A correlation in the three-state Potts antiferromagnet on the hyperkagome lattice

The infinite hyperkagome lattice has sites A to F in each cell (x,y,z). The bonds are A–B(1,0,0), A–C, A–D, A–F(0,0,−1), B–C, B–E, B–F(−1,0,−1), C–D, C–E, D–E(0,−1,0), D–F, E–F(0,1,0) and their translates, where a bare letter means cell 0. Each site has one of the colours a, b, c, and δᵢⱼ is 1 for equal colours and 0 otherwise. The Boltzmann weight has a factor (1/2)^δᵢⱼ for each bond. Bound ⟨δᵢⱼ⟩ on sites A and D, averaged over the lattice's symmetries, in any periodic Gibbs state.

Bounds are rounded outwards (lower ones down, upper ones up), and the gaps between them come from the printed numbers.

Averaging over lattice symmetries and permuting the colours keeps a state Gibbs. In a Gibbs state any finite set of free sites has Boltzmann probabilities given its boundary (the Dobrushin–Lanford–Ruelle equations), but the boundary's distribution is unknown. So any quantity's average lies between its least and greatest conditional mean, and terms that average to zero by symmetry may be added to it first. The tables give these conditional means, with one boundary state for each distinct row of means, and in each ⟨X⟩ is the wanted average.

Let site 0 = A be free, with the boundary 1 = B(1,0,0), 2 = C, 3 = D, 4 = F(0,0,−1). Take X = (δ₀₁ + δ₀₂ + δ₀₃ + δ₀₄)/4 and Y = (δ₁₄ + δ₂₃)/2. By symmetry ⟨X⟩ = ⟨Y⟩.
boundary | odds a:b:c | X | Y | X − (1/8)(X − Y)
aaaa | 1:16:16 | 1/33 | 1 | 0.152
aaab | 1:4:8 | 7/52 | 1/2 | 0.180
aabb | 1:1:4 | 1/6 | 0 | 7/48
aabc | 1:2:2 | 3/10 | 0 | 0.263
abba | 1:1:4 | 1/6 | 1 | 0.271
abbc | 2:1:2 | 3/10 | 1/2 | 0.325
X − (1/8)(X − Y) is least at aabb, so ⟨X⟩ ≥ 7/48. X is greatest at aabc and abbc, so ⟨X⟩ ≤ 3/10.

Let sites 0 = A and 1 = B(1,0,0) be free, with the boundary 2 = C, 3 = D, 4 = F(0,0,−1), 5 = C(1,0,0), 6 = E(1,0,0). Take X = δ₀₁, Y = (δ₀₄ + δ₁₄)/2, V = (δ₂₃ + δ₅₆)/2 and W = (δ₀₂ + δ₀₃ + δ₀₄ + δ₁₄ + δ₁₅ + δ₁₆ + δ₂₃ + δ₅₆)/8. By symmetry ⟨X⟩ = ⟨Y⟩, ⟨X⟩ = ⟨V⟩ and ⟨X⟩ = ⟨W⟩.
boundary | X | Y | V | W | X − (14/11)(X − Y) − (9/23)(X − V) + (25/13)(X − W) | X + (14/19)(X − Y) + (19/60)(X − V) − (27/16)(X − W)
aaaaa | 129/449 | 33/449 | 1 | 137/449 | 0.260 | 0.249
aaaab | 7/27 | 23/189 | 1/2 | 173/756 | 0.237 | 0.233
aaabb | 3/14 | 39/196 | 1 | 39/112 | 0.245 | 0.203
aaabc | 1/5 | 19/85 | 1/2 | 37/136 | 0.209 | 0.209
aabaa | 3/11 | 24/77 | 1 | 127/308 | 0.338 | 0.249
aabab | 10/39 | 19/78 | 1/2 | 89/312 | 0.280 | 0.237
aabac | 1/5 | 11/35 | 1/2 | 9/28 | 0.229 | 0.226
aabbc | 1/6 | 19/84 | 1/2 | 29/112 | 0.1954 | 0.173
aabcc | 6/43 | 12/43 | 1 | 65/172 | 0.1954 | 0.166
abaab | 3/11 | 13/77 | 0 | 25/154 | 0.246 | 0.249
abaac | 17/81 | 13/81 | 0 | 23/162 | 0.1955 | 0.198
ababc | 1/5 | 9/35 | 0 | 11/56 | 0.201 | 0.215
abcab | 1/5 | 1/3 | 0 | 1/4 | 0.19528 | 0.2495
X − (14/11)(X − Y) − (9/23)(X − V) + (25/13)(X − W) is least at abcab, so ⟨X⟩ ≥ 0.1952. X + (14/19)(X − Y) + (19/60)(X − V) − (27/16)(X − W) is greatest at abcab, so ⟨X⟩ ≤ 0.2495.

Let sites 0 = F(0,0,−1), 1 = A and 2 = B(1,0,0) be free, with the boundary 3 = D(0,0,−1), 4 = E(0,−1,−1), 5 = C, 6 = D, 7 = C(1,0,0), 8 = E(1,0,0). Take X = (δ₀₁ + δ₀₂ + δ₁₂)/3, Y = (δ₃₄ + δ₅₆ + δ₇₈)/3 and V = (δ₀₃ + δ₀₄ + δ₁₅ + δ₁₆ + δ₂₇ + δ₂₈)/6. By symmetry ⟨X⟩ = ⟨Y⟩ and ⟨V⟩ = ⟨Y⟩.
boundary | X | Y | V | X + (77/17)(X − Y) − (383/96)(V − Y) | X − (50/17)(X − Y) + (23/9)(V − Y)
aaaaaa | 267/971 | 1 | 0.1541 | 0.366 | 0.246
aaaaab | 0.2484 | 2/3 | 0.1837 | 0.281 | 0.244
aaaabb | 30/139 | 1 | 91/834 | 0.218 | 0.246
aaaabc | 157/757 | 2/3 | 108/757 | 0.218 | 0.219
aaabab | 0.2363 | 1/3 | 0.2251 | 0.229 | 0.245
aaabac | 0.2304 | 1/3 | 0.2132 | 0.243 | 0.226
aaabbb | 5/23 | 2/3 | 11/69 | 0.2061 | 0.242
aaabbc | 0.2087 | 1/3 | 129/674 | 0.210 | 0.213
aaabcc | 4/19 | 2/3 | 0.1482 | 0.213 | 0.227
aabbcc | 6/29 | 1 | 43/435 | 0.210 | 0.237
aabcbc | 107/507 | 1/3 | 33/169 | 0.208 | 0.218
ababab | 33/137 | 0 | 77/274 | 0.211 | 0.2506
ababac | 193/873 | 0 | 0.2514 | 0.219 | 0.213
abacbc | 31/151 | 0 | 35/151 | 0.210 | 0.194
X + (77/17)(X − Y) − (383/96)(V − Y) is least at aaabbb, so ⟨X⟩ ≥ 0.2061. X − (50/17)(X − Y) + (23/9)(V − Y) is greatest at ababab, so ⟨X⟩ ≤ 0.2506.

Using every such identity gives a linear program for the boundary states' probabilities. Each row below adds one set of free sites, which replaces any that it contains. Gaps are relative to |⟨δᵢⱼ⟩ − 1/3|, the distance from random states, which is 0.114 at the last row's midpoint.
region added | unknowns | ⟨δᵢⱼ⟩ ≥ | ⟨δᵢⱼ⟩ ≤ | gap | time
each single site | 8 | 0.146 | 0.300 | 135% | 0.01 s
A, B(1,0,0) | 25 | 0.198 | 0.250 | 46% | 0.02 s
F(0,0,−1), A, B(1,0,0) | 31 | 0.208 | 0.250 | 37% | 0.01 s
A, C, B(1,0,0) | 101 | 0.208 | 0.232 | 21% | 0.07 s
A, C, D, B(1,0,0) | 365 | 0.2153 | 0.2240 | 7.6% | 1 s
F(0,0,−1), A, C, D, B(1,0,0) | 314 | 0.2159 | 0.2235 | 6.7% | 1 s

In row 4, the range is [0.205, 0.275] from one region and its own symmetries alone, the same with identities between single sites and [0.208, 0.233] with those between pairs. With the weight (1/2)^(δᵢⱼ) changed to w^(δᵢⱼ), row 4 gives [0.083, 0.175] at w = 1/5, [0.150, 0.199] at w = 1/3, [0.254, 0.265] at w = 2/3 and [0.287, 0.292] at w = 4/5.